Free energy of the spin-½ anisotropic XY antiferromagnet in a field on the kagome lattice at T = 6

The infinite kagome lattice has sites A, B and C in each cell (x,y). The bonds are A–B, A–B(−1,0), A–C, A–C(0,−1), B–C, B–C(1,−1) and their translates, where a bare letter means cell 0. Each site has Pauli matrices X, Y, Z, and H is the sum of 2 XᵢXⱼ + YᵢYⱼ over bonds and −Zᵢ over sites. Bound f = −T ln tr e^(−H/T) per site.

Bounds are rounded outwards (lower ones down, upper ones up). Gaps and their scale Δ come from the printed numbers, and Δ is rounded up.

Cover the lattice with copies of a tile of N sites. The product of their Gibbs states gives Nf ≤ −T ln tr e^(−H_tile/T) + ⟨cut bonds⟩ (Gibbs–Bogoliubov). For a lower bound, put bonds related by H's symmetries in one class, and divide each coupling in the tile by the share of its class that the tiles keep. H is then the mean of that tiling's symmetric images, and as f is concave in H, Nf is at least the scaled tile's free energy.

The tile 1 = A, 2 = B, 3 = C has these levels.
even number of ↓: on ↑↑↑, ↑↓↓, ↓↑↓, ↓↓↑, [−3, 1, 1, 1; 1, 1, 3, 3; 1, 3, 1, 3; 1, 3, 3, 1] gives 2 − 2√7, −2 (×2), 2 + 2√7
odd number of ↓: on ↑↑↓, ↑↓↑, ↓↑↑, ↓↓↓, [−1, 3, 3, 1; 3, −1, 3, 1; 3, 3, −1, 1; 1, 1, 1, 3] gives −4 (×2), 2, 6
The trace is 2e^(2/3) + e^(0.54858) + 2e^(1/3) + e^(−1/3) + e^(−1) + e^(−1.2153) ≈ 9.7985, and the cut bonds average zero, so f ≤ −4.5644. Scaling 1–2, 1–3, 2–3 by 2 makes the trace 2e^(7/6) + 2e^(5/6) + e^(0.619633) + e^(−0.284750) + e^(−2.04858) + e^(−2.28630) ≈ 13.866, so f ≥ −5.2589.

These are the bounds from the most compact tiles found, with times that leave out that search.
N | bonds kept | f ≥ | f ≤ | time
3 | 3 of 6 | −5.2589 | −4.5644 | 0.02 s
6 | 7 of 12 | −5.2155 | −4.6286 | 0.02 s
9 | 12 of 18 | −5.0868 | −4.6684 | 0.1 s

Now order the sites by y, then x, then letter. Give each a shield, a few earlier sites, and let h be its bonds to earlier sites plus its field. By strong subadditivity, f is at least the mean over sites of ⟨h⟩ − T[S(site and shield) − S(shield)]. Each term alone is at least −T ln λmax(R), where R is e^(−h/T) traced over the site.
A has the earlier neighbours B(−1,0), C(0,−1), and R has eigenvalues 2.028, 2.144, 2.496, 2.612. Its shield then grows by C(1,−1), C(−1,0).
B has the earlier neighbours A, C(1,−1), and R has eigenvalues 2.028, 2.144, 2.496, 2.612. Its shield then grows by C(2,−1), C(−1,0).
C has the earlier neighbours B, A, and R has eigenvalues 2.028, 2.144, 2.496, 2.612. Its shield then grows by C(−1,0), C(2,−1).
So −2 ln(2.612 × 2.612 × 2.612) gives f ≥ −5.77. The Markov entropy decomposition instead minimizes that mean over density matrices that agree wherever their images under H's symmetries overlap, with shields grown to k sites. Its gap to the best tiling's f ≤ −4.6684 is given relative to Δ = 0.729, the most that the best lower bound lets f lie below −T ln 2.
k | unknown averages | f ≥ | gap/Δ | time
2 | 15 | −4.9347 | 37% | 0.1 s
3 | 101 | −4.8888 | 30% | 0.3 s
4 | 539 | −4.8873 | 30% | 2 s

These are some uncertified averages in the density matrices that attain those bounds, with a dash where none of them holds the sites.
average | k = 2 | k = 3 | k = 4
⟨XX⟩ on A, B | −0.231 | −0.221 | −0.220
⟨YY⟩ on A, B | −0.130 | −0.128 | −0.127
⟨Z⟩ on A | 0.136 | 0.137 | 0.137
⟨XX⟩ on A, C(1,−1) | 0.736 | 0.065 | 0.053
⟨XX⟩ on B(−1,0), C(1,−1) | – | −0.068 | −0.016
⟨XX⟩ on C(0,−1), C(1,−1) | – | −0.009 | −0.021
⟨XX⟩ on A, C(2,−1) | – | 0.300 | 0.058

For comparison, the high-temperature series −T ln 2 − (11/2)T⁻¹ + 6T⁻² + (187/12)T⁻³ is no bound. It is set beside the bounds on f here.
T | k = 3 ≥ | tiles ≤ | series
24 | −16.854 | −16.787 | −16.853
12 | −8.731 | −8.605 | −8.725
6 | −4.889 | −4.668 | −4.837
3 | −3.217 | −2.873 | −2.669
3/2 | −2.552 | −2.096 | 2.578